Bose–Hubbard model on the simple cubic lattice at filling 1

Each site of the infinite simple cubic lattice holds any number of bosons, n = b†b. A site has 6 neighbours.
H = −Σ_⟨ij⟩ K_ij + Σ u_i, with K_ij = b_i†b_j + h.c. and u = 2n(n − 1).
Bound e, the lowest energy per site at mean density ⟨n⟩ = 1.

Bounds and percentage ranges are rounded outwards (lower ends down, upper ends up). Gaps and other percentages come from the printed numbers.

Anderson's bound writes H as a sum of overlapping cluster Hamiltonians h, each at least its lowest level. A chemical potential handles the density: replacing u by v = u + 2.3n shifts e by 2.3. Each h conserves N = Σ n, so small N can be diagonalized (levels at or near the minimum are rounded down, to certified floors). For the tail of large N, h is bounded by a sum of one-site floors, since ±K_ij ≤ n_i + n_j.
A bond has h = −K₁₂ + (1/6)(v₁ + v₂). On |1, 1⟩, |2, 0⟩ (symmetrized) it is [23/30, −2; −2, 43/30]. For N = 0…4 the lowest levels are 0, −0.617, −0.9276, −0.92, −0.591. For whole n the floor is (1/3)n² − 0.95n ≥ 0.7n − 59/30 on each end, so h ≥ 0.7N − 59/15, which is at least −0.4334 from N = 5 on. So e ≥ −2.3 + 3 × (−0.9276) ≥ −5.083.

For the star of bonds around a site, let h be 0.56u + 1.31n at the centre, plus the mean of 0.44u + 1.71n − 3K over its 6 neighbours. For N = 0…9 the lowest levels are 0, −0.53, −0.904, −1.176, −1.368, −1.491, −1.5504, −1.5502, −1.493, −1.38, and none is below −1.214 from there to N = 15. For whole n the floor is 1.12n² − 2.81n ≥ 0.38n − 2.07 on the centre and (11/75)n² − (217/600)n ≥ 0.38n − 0.905 on each of 6 tips, so h ≥ 0.38N − 7.5, which is at least −1.42 from N = 16 on. The stars add up to H with u replaced by u + 3.02n, so e ≥ −3.02 − 1.5504 ≥ −4.571.

Trial states bound e from above. The best Gutzwiller product of one-site states that was found has probabilities P(0), P(1), … ≈ 0.289, 0.466, 0.205, 0.037, 0.003, <0.001, … with |⟨b⟩| = 0.98. From its unrounded amplitudes, on-site energy 1.3475 and hopping −5.7388 give e ≤ −4.391. Products of clusters of 2 sites, holding 1/6 of the bonds, give −4.396. Those of 4 sites, holding 1/3 of the bonds, give −4.401.

In the table, a cluster's bonds first have equal weights within a class, each with its share of its ends. Then each u, n and bond gets its own weight. The chemical potential is optimized for every entry. Sectors up to the listed N are certified one by one, on symmetric states, which hold the lowest level by Perron–Frobenius. Gaps from the reweighted bounds to −4.401 are relative to T = 5.74, the size of the hopping energy in the cluster product.
clusters | sites | N ≤ | states in the largest sector | e ≥ (equal) | e ≥ (reweighted) | gap | seconds
bonds | 2 | 24 | 13 | −5.083 | −5.083 | 12% | 0.05
4-rings | 4 | 10 | 47 | −4.728 | −4.728 | 5.7% | 0.04
two 4-rings on one bond | 6, 6 | 15 | 3936 | −4.631 | −4.619 | 3.8% | 2
stars | 7 | 17 | 797 | −4.573 | −4.571 | 3.0% | 0.5

Once averaged over the lattice's symmetries, a state has the same ⟨n⟩, ⟨u⟩ and ⟨K⟩ throughout each class, and reweighting exploits that. The optimum of the equally weighted stars has these uncertified averages:
part | averages | its best share of the class's u or K
α: 1 site of degree 6 | ⟨n⟩ = 1.00, ⟨u⟩ = 1.257 | 0.56
β: 6 sites of degree 1 | ⟨n⟩ = 1.00, ⟨u⟩ = 1.180 | 0.44
6 bonds α–β | ⟨K⟩ = 1.93 | 1.00
After reweighting, ⟨u⟩ = 1.222 on sites and ⟨K⟩ = 1.93 on bonds. Leaving the weights of n or of u unoptimized gives −4.571 or −4.573. With all weights free, also making equivalent sites agree on every P(n) up to n = 4 adds nothing visible. At the reweighted optimum (−4.571) the 7-site cluster has N = 7, and P(n) ≈ 0.271, 0.491, 0.207, 0.029, 0.002, <0.001, … on a site of degree 6, against 0.288, 0.468, 0.205, 0.036, 0.003, <0.001, … in the cluster product. Thus −4.571 ≤ e ≤ −4.401, and the Gutzwiller bound is too high by 0.17% to 3.2% of T.

With the hopping scaled by s, using reweighted stars:
s | e ≥ | Gutzwiller e ≤ | its largest |⟨b⟩|
1/4 | −0.490 | −0.379 | 0.83
1/2 | −1.744 | −1.602 | 0.94
3/4 | −3.135 | −2.971 | 0.97
5/4 | −6.027 | −5.836 | 0.98
3/2 | −7.495 | −7.295 | 0.99
2 | −10.452 | −10.238 | 0.99
As e is concave in s, the true hopping energy at s = 1 is at least (−10.452 + 4.401)/1 = −6.051 and at most (−4.401 + 1.744)/0.5 = −5.314.